A donor with mass ratio 2 in a magnetic field of 6, m = −1, odd in z: bounding the mean square radius from both sides by a moment bootstrap

An electron moves at distance r from a charge 1 fixed at the origin, and at distance ρ from the z axis. Its mass is 2 along z and 1 across, so throughout, the z terms of ∇² and of products of gradients are divided by 2. A magnetic field of strength 6 is parallel to z. In the symmetric gauge, and with spin left out, it adds 6²/8 times the squared distance from the axis, and 6/2 times the angular momentum about it. E is the lowest level with angular momentum −1 about the z axis that is odd in z. In the crystal's effective atomic units
  H = −∇²/2 + V, with V = −1/r − 3 + 9ρ²/2.
Take it as known from a trial state that E ≤ 2.54429. The trial state's other means are not bounds, however. The task is to bound the mean square radius in the exact state, without a basis set.

The configurations are 0 ≤ ρ ≤ r. The lowest state is unique and has no nodes beyond those that its symmetry forces, so it is χ times a function of r and ρ, where χ = (x − iy)z. As ∇²χ = 0, ∇²(χf) = χΔf, where Δf = ∇²f + 2∇χ·∇f/χ. Then
  |∇r|² = 1/2 + ρ²/(2r²), |∇ρ|² = 1, ∇r·∇ρ = ρ/r, Δr = 5/r − ρ²/(2r³), Δρ = 3/ρ.
The quantity to bound is the mean of O = r². In the trial state, which comes from a large variational calculation, this mean is about 3.4 (computed).

Let ψ be the lowest state, ⟨X⟩ the mean of X with weight |ψ|², and g = ∇ ln(ψ/χ). For any function f, ⟨f(H − E)⟩ = 0, which after integrating by parts reads
  ⟨f|g|²/2 + f(V − E) − Δf/4⟩ = 0.
For any vector field Y, integrating by parts gives
  ⟨Y·g + div Y/2⟩ = 0,
where div includes the weight |χ|², so that div(h∇v) = ∇h·∇v + hΔv. Here Y and ∇f must stay bounded near the charges, have no jumps, and grow at most like a power, so that no boundary term is left. The bootstrap keeps a few of these identities, forgets that they come from a wave function, and allows any probability distribution of the configuration and of g that satisfies them. The bound is the most extreme mean of any allowed distribution. An identity that this distribution already satisfies can't improve it alone. One that it violates may not either, if other distributions tie with it. To prove a bound, add the identities with multipliers, so that f and Y become sums, and κ multiplies the virial theorem, ⟨|g|²/2 − V′/2⟩ = 0, where V′ is the derivative of V with respect to a dilation, which multiplies each term by its degree in length. Completing the square in g gives
  ⟨f(V − E) − κV′/2 − Δf/4 + div Y/2 − |Y|²/(2(f + κ))⟩ ≤ 0, provided that f ≥ 0 and f + κ ≥ 0.
As f ≥ 0, this stays true with E raised to 2.54429. Call the function in these brackets U. Then if O + U ≥ C everywhere, ⟨O⟩ ≥ C, and if O − U ≤ C everywhere, ⟨O⟩ ≤ C. “Proved” means that this was verified rigorously for all configurations by Bernstein subdivision. Proved bounds are rounded outwards. Limits are for ε → 0⁺, and a vanishing probability can still add to a mean that is large there. The distributions are rounded, so they meet even the kept identities only to within about 3% of their terms.

Each round scans a list of 17 simple identities for single additions, taking each f with its matching Y. It also looks for groups, by adding all the identities up to some degree and, if they gain, dropping the least useful in turn. It sets aside additions that gain too little, are numerically doubtful, or would bring more than 6 new identities or 14 in all. Of the rest it keeps the one with the largest estimate of ln(old gap/new gap)/(n + 1), even if another has a better bound. Here n is the number of identities added, and the gap is to the trial state's mean of O. Any other additions shown are picked afterwards, and only if their bounds are worse and don't nearly tie. The tests on the distributions also come afterwards, and play no part in the choice.

First the lower bound. Start with (1) and (2):
  (1) f = 1: ⟨|g|²⟩/2 − ⟨1/r⟩ − 3 + 9⟨ρ²⟩/2 − E = 0.
  (2) Y = ∇r: ⟨∇r·g⟩ + 5⟨1/r⟩/2 − ⟨ρ²/r³⟩/4 = 0.
With f = 0.3 and Y = ∇r, ⟨O⟩ ≥ 0.5 is proved.

Round 1. Some of the candidate identities:
  (3) Y = ρ∇ρ: ⟨ρ∇ρ·g⟩ + 2 = 0.
  (4) f = r: ⟨r|g|²⟩/2 − 5⟨1/r⟩/4 + ⟨ρ²/r³⟩/8 − 1 − 3⟨r⟩ + 9⟨rρ²⟩/2 − E⟨r⟩ = 0.
  (5) Y = r∇r: ⟨r∇r·g⟩ + 11/4 = 0.
  (6) The virial theorem, from ⟨[H, G]⟩ = 0 for the generator G of dilations: ⟨|g|²⟩/2 − ⟨1/r⟩/2 − 9⟨ρ²⟩/2 = 0.
Adding identities to those kept so far would give (computed):
  (3): no gain (meaning under about 1% of what is left to gain)
  (4), (5) and (6): ⟨O⟩ ≥ 1.44
  (6): ⟨O⟩ ≥ 0.70
Keep (4), (5) and (6). Leaving one of them out would give, for example (computed):
  (4) and (5) alone: ⟨O⟩ ≥ 1.09
  (4) and (6) alone: ⟨O⟩ ≥ 0.70
With f = 0.5, Y = (0.3 + 1.57r)∇r and κ = 0.2, ⟨O⟩ ≥ 1.37 is proved.

Round 2. Some of the candidate identities:
  (7) f = r³: ⟨r³|g|²⟩/2 − 9⟨r⟩/2 − 3⟨ρ²/r⟩/8 − ⟨r²⟩ − 3⟨r³⟩ + 9⟨r³ρ²⟩/2 − E⟨r³⟩ = 0.
  (8) Y = r³∇r: ⟨r³∇r·g⟩ + 13⟨r²⟩/4 + ⟨ρ²⟩/2 = 0.
  (9) f = ρ²: ⟨ρ²|g|²⟩/2 − 2 − ⟨ρ²/r⟩ − 3⟨ρ²⟩ + 9⟨ρ⁴⟩/2 − E⟨ρ²⟩ = 0.
  (10) Y = ρ²∇r: ⟨ρ²∇r·g⟩ + 7⟨ρ²/r⟩/2 − ⟨ρ⁴/r³⟩/4 = 0.
  (11) f = r²: ⟨r²|g|²⟩/2 − 11/4 − ⟨r⟩ − 3⟨r²⟩ + 9⟨r²ρ²⟩/2 − E⟨r²⟩ = 0.
  (12) Y = r²∇r: ⟨r²∇r·g⟩ + 3⟨r⟩ + ⟨ρ²/r⟩/4 = 0.
  (13) Y = rρ∇ρ: ⟨rρ∇ρ·g⟩ + 2⟨r⟩ + ⟨ρ²/r⟩/2 = 0.
Adding identities to those kept so far would give (computed):
  (7) and (8): no gain
  (9) and (10): ⟨O⟩ ≥ 1.49
  (3): ⟨O⟩ ≥ 1.51
  (11) and (12): ⟨O⟩ ≥ 1.50
  (13): ⟨O⟩ ≥ 2.13
Keep (13). With f = 4.2 + 6.67r, Y = (5.5 + 12.5r)∇r + 20rρ∇ρ and κ = 1.3, ⟨O⟩ ≥ 2.09 is proved.
One more round was tried, but did not end in a better proved bound.

Now the upper bound. Start with (1) and (2).
No bound is found with these alone, so the search first adds (11), (12) and (14):
  (14) Y = r²ρ∇ρ: ⟨r²ρ∇ρ·g⟩ + 2⟨r²⟩ + ⟨ρ²⟩ = 0.
With f = 0.13 + 3.607r² and Y = (2.6 + 1.7r²)∇r + 10.6r²ρ∇ρ, ⟨O⟩ ≤ 5.18 is proved.
The allowed distribution with the largest ⟨O⟩ is about this one (computed), which no wave function has:
  probability 0.711 at r = 2, ρ = 0 (along the axis), with g = −0.646∇r
  probability 0.25 at r = 0.9, ρ = 0.9 (perpendicular to the axis), with g = −1.3∇r − 2.53∇ρ
  probability 0.039 at r = 3.03, ρ = 3.03 (perpendicular to the axis), with g = −0.55∇r − 8.87∇ρ
  probability 1.7ε² at r = 1/ε, ρ = 0 (far away, along the axis), with g = −0.471∇r

Round 1. Some of the candidate identities, tested on this distribution with E = 2.54429:
  (3) as above.
    Here the left side is −1.97 + 2.00 ≈ 0.03.
  (4) as above.
    Here the left side is 7.04 − 0.81 + 0.04 − 1.00 − 5.30 + 5.70 − 4.49 ≈ 1.18.
  (5) as above.
    Here the left side is −2.43 + 2.75 ≈ 0.32.
  (6) as above.
    Here the left side is 3.64 − 0.32 − 2.52 ≈ 0.80.
Adding identities to those kept so far would give (computed):
  (3), (4), (5) and (6): ⟨O⟩ ≤ 3.52
  (5): ⟨O⟩ ≤ 4.66
  (4) and (5): ⟨O⟩ ≤ 4.20
  (6): ⟨O⟩ ≤ 4.85
Keep (3), (4), (5) and (6). Leaving one of them out would give, for example (computed):
  (3), (4) and (6) alone: ⟨O⟩ ≤ 4.21
  (3), (4) and (5) alone: ⟨O⟩ ≤ 4.12
With f = 0.004 + 1.8r + 5.687r², Y = (1.45 + 4r + 5.75r²)∇r + (1.5ρ + 17r²ρ)∇ρ and κ = 2, ⟨O⟩ ≤ 3.523 is proved.
The allowed distribution with the largest ⟨O⟩ is about this one (computed), which no wave function has:
  probability 0.59 at r = 2.15, ρ = 0.15 (at 4° to the axis), with g = −1.14∇r − 0.373∇ρ
  probability 0.29 at r = 0.72, ρ = 0.72 (perpendicular to the axis), with g = −1.17∇r − 1.19∇ρ
  probability 0.12 at r = 2.23, ρ = 2 (at 64° to the axis), with g = −1.1∇r − 5.02∇ρ
  probability 0.047ε² at r = 1/ε, ρ = 0 (far away, along the axis), with g = −1.01∇r

Round 2. Some of the candidate identities, tested on this distribution with E = 2.54429:
  (9) as above.
    Here the left side is 9.11 − 2.00 − 0.43 − 1.93 + 8.99 − 1.64 ≈ 12.10.
  (10) as above.
    Here the left side is −3.00 + 1.51 − 0.10 ≈ −1.59.
  (15) Y = ρ³∇ρ: ⟨ρ³∇ρ·g⟩ + 3⟨ρ²⟩ = 0.
    Here the left side is −6.02 + 1.93 ≈ −4.09.
  (13) as above.
    Here the left side is −3.66 + 3.49 + 0.22 ≈ 0.05.
Adding identities to those kept so far would give (computed):
  (9) and (10): ⟨O⟩ ≤ 3.507
  (15): no gain
  (13): ⟨O⟩ ≤ 3.479
Keep (13). With f = 0.0024 + 3.66r + 5.2886r², Y = (2.35 + 5.5r + 5.438r²)∇r + (0.05ρ + 5.6rρ + 15.86r²ρ)∇ρ and κ = 2.1, ⟨O⟩ ≤ 3.482 is proved.
The allowed distribution with the largest ⟨O⟩ is about this one (computed), which no wave function has:
  probability 0.669 at r = 1.96, ρ = 0.04 (at 1° to the axis), with g = −1.15∇r − 0.097∇ρ
  probability 0.21 at r = 1.34, ρ = 1.34 (perpendicular to the axis), with g = −1.18∇r − 2.93∇ρ
  probability 0.087 at r = 0.43, ρ = 0.43 (perpendicular to the axis), with g = −1.23∇r − 0.498∇ρ
  probability 0.034 at r = 2.7, ρ = 2.7 (perpendicular to the axis), with g = −1.1∇r − 6.99∇ρ
  probability 0.28ε² at r = 1/ε, ρ = 0 (far away, along the axis), with g = −1.03∇r

Round 3. Some of the candidate identities, tested on this distribution with E = 2.54429:
  (9) as above.
    Here the left side is 11.3 − 2.0 − 0.4 − 1.9 + 11.2 − 1.6 ≈ 16.6.
  (10) as above.
    Here the left side is −3.58 + 1.44 − 0.10 ≈ −2.24.
  (7) as above.
    Here the left side tends to −∞.
  (8) as above.
    Here the left side tends to −∞.
  (16) f = rρ²: ⟨rρ²|g|²⟩/2 − 2⟨r⟩ − 9⟨ρ²/r⟩/4 + ⟨ρ⁴/r³⟩/8 − ⟨ρ²⟩ − 3⟨rρ²⟩ + 9⟨rρ⁴⟩/2 − E⟨rρ²⟩ = 0.
    Here the left side is 26.2 − 3.4 − 0.9 + 0.05 − 0.6 − 3.6 + 26.0 − 3.0 ≈ 40.8.
  (17) Y = rρ²∇r: ⟨rρ²∇r·g⟩ + 15⟨ρ²⟩/4 = 0.
    Here the left side is −7.50 + 2.41 ≈ −5.09.
  (15) as above.
    Here the left side is −7.50 + 1.93 ≈ −5.57.
Adding identities to those kept so far would give (computed):
  (7) and (8): no gain
  (16) and (17): ⟨O⟩ ≤ 3.476
  (9), (10) and (15): ⟨O⟩ ≤ 3.442
Keep (9), (10) and (15). Leaving one of them out would give, for example (computed):
  (9) and (10) alone: ⟨O⟩ ≤ 3.477
  (9) and (15) alone: ⟨O⟩ ≤ 3.474
With f = 0.0374 − 0.76r + 6.23378r² − 1.965ρ², Y = (0.02 − 0.1r + 6.77r² + 0.3ρ²)∇r + (4.36ρ − 9rρ + 18.7r²ρ − 6ρ³)∇ρ and κ = 1.2, ⟨O⟩ ≤ 3.444 is proved.
One more round was tried, but did not end in a better proved bound.

Together, 2.09 ≤ ⟨O⟩ ≤ 3.444.